The fifth heavy-hole miniband of a Ge/SiGe superlattice with ten layers in 34.3 nm

At zero in-plane momentum, a heavy hole's envelope u(z) has H = −(d/dz) p (d/dz) + V, with p = (38.1/m) meV nm² for a relative mass m. These model layers repeat without end:

layer | material | d (nm) | V (meV) | m
1 | Si0.3Ge0.7 | 0.8 | 210 | 0.22
2 | Ge | 5 | 0 | 0.2
3 | Si0.3Ge0.7 | 1.5 | 210 | 0.22
4 | Ge | 6 | 0 | 0.2
5 | Si0.3Ge0.7 | 1 | 210 | 0.22
6 | Ge | 5 | 0 | 0.2
7 | Si0.3Ge0.7 | 0.5 | 210 | 0.22
8 | Ge | 7 | 0 | 0.2
9 | Si0.3Ge0.7 | 1.5 | 210 | 0.22
10 | Ge | 6 | 0 | 0.2

Enclose miniband 5 for all Bloch vectors, in meV.

All bounds are rounded outwards (lower ones down, upper ones up). Widths, gaps and percentages come from the printed bounds.

A free (Neumann) cut lets u jump, so it can only lower the levels. A hard (Dirichlet) one forces u = 0, and can only raise them. Neither leaves any dependence on the Bloch vector. Cutting all ten interfaces leaves boxes with levels V + p(jπ/d)², from j = 0 if free and j = 1 if hard. Here p ≈ 173.18, 190.5, 173.18, 190.5, 173.18, 190.5, 173.18, 190.5, 173.18, 190.5 and pπ²/d² ≈ 2671, 75.2, 760, 52.2, 1709, 75.2, 6837, 38.4, 760, 52.2. Rounded outwards, the free levels start 0, 0, 0, 0, 0, 38 and the hard ones 39, 53, 53, 76, 76, 154.

Cutting through the middles of layers 1, 3, 5, 7 and 9 leaves five wells.

between layers | lowest free levels ≥ | lowest hard levels ≤
1 and 3 | 25.2, 111.6 | 50.7, 202.7
3 and 5 | 21.4, 89.2 | 36.5, 146.0
5 and 7 | 19.7, 102.9 | 56.6, 226.2
7 and 9 | 14.2, 66.5 | 29.8, 119.1
9 and 1 | 20.1, 87.1 | 37.4, 149.6

Sorted, these put miniband 5 in [25.2, 56.6] and miniband 6 above 66.5, which proves a gap between them.

Each level is certified by a count. A layer's solution with end values u and w gives ⟨H − E⟩ = a(u² + w²) − 2buw, where q = √(|E − V|/p), a = pq cot qd and b = pq/sin qd (hyperbolic if E < V). Adding these forms gives an exact Schur complement, a cyclic matrix in which neighbouring interfaces couple by −b (the last by +b if u is antiperiodic). So the levels below E number Σ ⌊qd/π⌋, over layers with E > V, plus that matrix's negative pivots (Wittrick–Williams).

By Floquet theory the bottom of miniband 5 is the fifth periodic level. At E = 40.7, with p and q unrounded in the later columns:

layer | E − V | q | qd | a | b
1 | −169.3 | 0.9887 | 0.791 | 259.85 | 195.45
2 | 40.7 | 0.4622 | 2.311 | −80.45 | 119.27
3 | −169.3 | 0.9887 | 1.483 | 189.82 | 81.94
4 | 40.7 | 0.4622 | 2.773 | −228.19 | 244.59
5 | −169.3 | 0.9887 | 0.989 | 226.25 | 147.88
6 | 40.7 | 0.4622 | 2.311 | −80.45 | 119.27
7 | −169.3 | 0.9887 | 0.494 | 374.13 | 332.65
8 | 40.7 | 0.4622 | 3.236 | 934.43 | −938.57
9 | −169.3 | 0.9887 | 1.483 | 189.82 | 81.94
10 | 40.7 | 0.4622 | 2.773 | −228.19 | 244.59

From the interface before layer 1, the diagonal is 31.66, 179.40, 109.37, −38.37, −1.94, 145.80, 293.68, 1308.56, 1124.25, −38.37 and the corner entry −244.59. These rounded entries have pivots 31.7, −1027, 123, −92.9, 642, 112, 166, 644, −245, 5.4, of the same signs as the exact ones, so the count is 1 + 3 = 4 and the bottom is above 40.7.

The top of miniband 5 is the fifth antiperiodic level. At E = 42.7:

layer | E − V | q | qd | a | b
1 | −167.3 | 0.9829 | 0.786 | 259.35 | 195.68
2 | 42.7 | 0.4734 | 2.367 | −92.20 | 128.98
3 | −167.3 | 0.9829 | 1.474 | 189.05 | 82.25
4 | 42.7 | 0.4734 | 2.841 | −290.59 | 304.27
5 | −167.3 | 0.9829 | 0.983 | 225.66 | 148.15
6 | 42.7 | 0.4734 | 2.367 | −92.20 | 128.98
7 | −167.3 | 0.9829 | 0.491 | 373.81 | 332.81
8 | 42.7 | 0.4734 | 3.314 | 517.65 | −525.45
9 | −167.3 | 0.9829 | 1.474 | 189.05 | 82.25
10 | 42.7 | 0.4734 | 2.841 | −290.59 | 304.27

From the interface before layer 1, the diagonal is −31.24, 167.15, 96.85, −101.54, −64.93, 133.46, 281.61, 891.46, 706.70, −101.54 and the corner entry 304.27. These rounded entries have pivots −31.2, 1393, 84.9, −181, 446, 84.2, 84.1, −425, 1356, −7.0, of the same signs as the exact ones, so the count is 1 + 4 = 5 and the top is below 42.7.

Bisecting on the same count gives the levels for each choice of cut:

cut at | bottom ≥ | top ≤ | excess over the last row's width | time
every interface | 0 | 76 | 3943% | –
every barrier | 25.2 | 56.6 | 1570% | 1.1 s
middle of layer 1 only | 39.56 | 45.98 | 241% | 0.2 s on average
middle of layer 2 only | 40.7 | 82.9 | 2145% | –
middle of layer 3 only | 39.28 | 43.83 | 142% | –
middle of layer 4 only | 40.5 | 82.0 | 2107% | –
middle of layer 5 only | 40.44 | 43.27 | 51% | –
middle of layer 6 only | 39.2 | 77.1 | 1916% | –
middle of layer 7 only | 40.71 | 48.30 | 304% | –
middle of layer 8 only | 40.1 | 82.5 | 2155% | –
middle of layer 9 only | 40.61 | 42.81 | 17% | –
middle of layer 10 only | 39.2 | 82.1 | 2182% | –
no cut | 40.78 | 42.66 | – | 0.1 s

The free cut in layer 3 loses about 1.5 at the bottom. Adding γu² just after it and subtracting γu² just before it changes nothing in the uncut crystal, but makes the bound 40.29 at γ = −150, 40.78 at γ = −300 and 40.45 at γ = −600 meV nm. These γ are chosen from the uncut crystal's edge state, as about half, once and twice its p(du/dz)/u ≈ −300 there.

With no cut, the bottom is also at most 40.79 and the top at least 42.65, so the width lies in [1.86, 1.88]. Miniband 4 ends in [39.27, 39.28], so the gap below lies in [1.50, 1.52]. Miniband 6 starts in [83.01, 83.02], so the gap above lies in [40.35, 40.37].